A Delsarte–Yudin test of a Reed–Solomon code of length 5 and dimension 2 over GF(5) with all antipodes as a ground state of 1/r² on S¹⁹

N = 50 classical particles lie on the unit sphere in ℝ²⁰, and r is the chord between two. The energy E sums 1/r² over all 1225 pairs, and E₀ is its minimum. The candidate is the values of all polynomials of degree below 2 over GF(5) at 5 fixed points, with each symbol replaced by a vertex of a regular simplex in ℝ⁴ centred at 0 and the whole vector normalized, together with their negatives.

Bounds are rounded outwards (lower ones down, upper ones up) after allowing for numerical error, which can move even a round value. Unlike other decimals, differences from a bound (also as percentages) use its printed value.

Words that differ in w places have the inner product 1 − (1/4)w. Any 2 symbols determine a word, so inclusion–exclusion counts its partners as 20 at w = 4, 4 at w = 5. The negatives repeat each count with the opposite sign.

With t = x·y = 1 − r²/2, a pair has f(t) = 1/(2 − 2t). The zonal polynomials of S¹⁹ are P₁ = t, P₂ = (20t² − 1)/19, P₃ = (22t³ − 3t)/19, P₄ = (176t⁴ − 44t² + 1)/133, … Decimals are calculated from unrounded values, and then rounded.
t | partners n | f | P₂ | P₃ | P₄
−1 | 1 | 1/4 | 1 | −1 | 1
−1/4 | 4 | 2/5 | 1/76 | 13/608 | −17/2128
0 | 40 | 1/2 | −1/19 | 0 | 1/133
1/4 | 4 | 2/3 | 1/76 | −13/608 | −17/2128
So E/N = ½ Σ n f = 1471/120. The candidate's structure factors S_k = 1 + Σ n P_k are S₁ = 0, S₂ = 0, S₃ = 0, S₄ = 85/38, so it's a 3-design. Any configuration's S_k are sums of squares, and for h = Σ c_k P_k,
2E/N = 50c₀ − h(1) + Σ n (f − h) + Σ_(k≥1) c_k S_k.
A bound needs h ≤ f and c₁, c₂, … ≥ 0.

Interpolating f at its own −1, −1/4, −1/4, 0, 0, 1/4, 1/4 gives Newton coefficients 1/4, 1/5, 4/25, 4/25, 4/25, 16/75, 64/225, and h = 34913/66000 + (2891/4950) P₁ + (145103/234000) P₂ + (19912/32175) P₃ + (57/110) P₄ + (1064/2925) P₅ + (437/2925) P₆. It proves E₀/N ≥ 11.5329, and misses the candidate by (c₄S₄ + c₆S₆)/2 ≈ 0.725.

In an ideal 3-design, the 49 partners would have Σt = −1, Σt² = 3/2, Σt³ = −1. Gauss quadrature puts them at the roots of 58t² + 38t − 1, that is at −0.6805, 0.0253, with weights 3.18, 45.82. Let h touch f nearby. The divided differences of f at −2/3, −2/3, 0, 0 are
order 0: 3/10, 3/10, 1/2, 1/2
order 1: 9/50, 3/10, 1/2
order 2: 9/50, 3/10
order 3: 9/50
Newton's products expand as
t + 2/3 = 2/3 + P₁
(t + 2/3)² = 89/180 + (4/3) P₁ + (19/20) P₂
(t + 2/3)²t = 1/15 + (115/198) P₁ + (19/15) P₂ + (19/22) P₃
So h = 521/1000 + (577/1100) P₁ + (399/1000) P₂ + (171/1100) P₃. The slack f − h = (9/50)(t + 2/3)²t²/(1 − t) is nonnegative on [−1, 1). Hence E₀/N ≥ (50c₀ − h(1))/2 = (50 × 521/1000 − 8/5)/2, and
12.2250 ≤ E₀/N ≤ 12.2584.

These bounds differ by 0.0334, which is 4.7% of the 0.712 saved over random positions. Of the slack, 15.0% comes from t = −1, 9.4% from t = −1/4 and 75.6% from t = 1/4. The candidate is not a ground state: numerical descent reaches a verified E/N ≤ 12.2501, which is below the candidate's E/N by 0.00823, or 25% of the gap. So 12.2250 ≤ E₀/N ≤ 12.2501.

Lower degrees give 12.00 (degree 1, contacts at −0.02) and 12.188 (degree 2, contacts at −1, 0.01).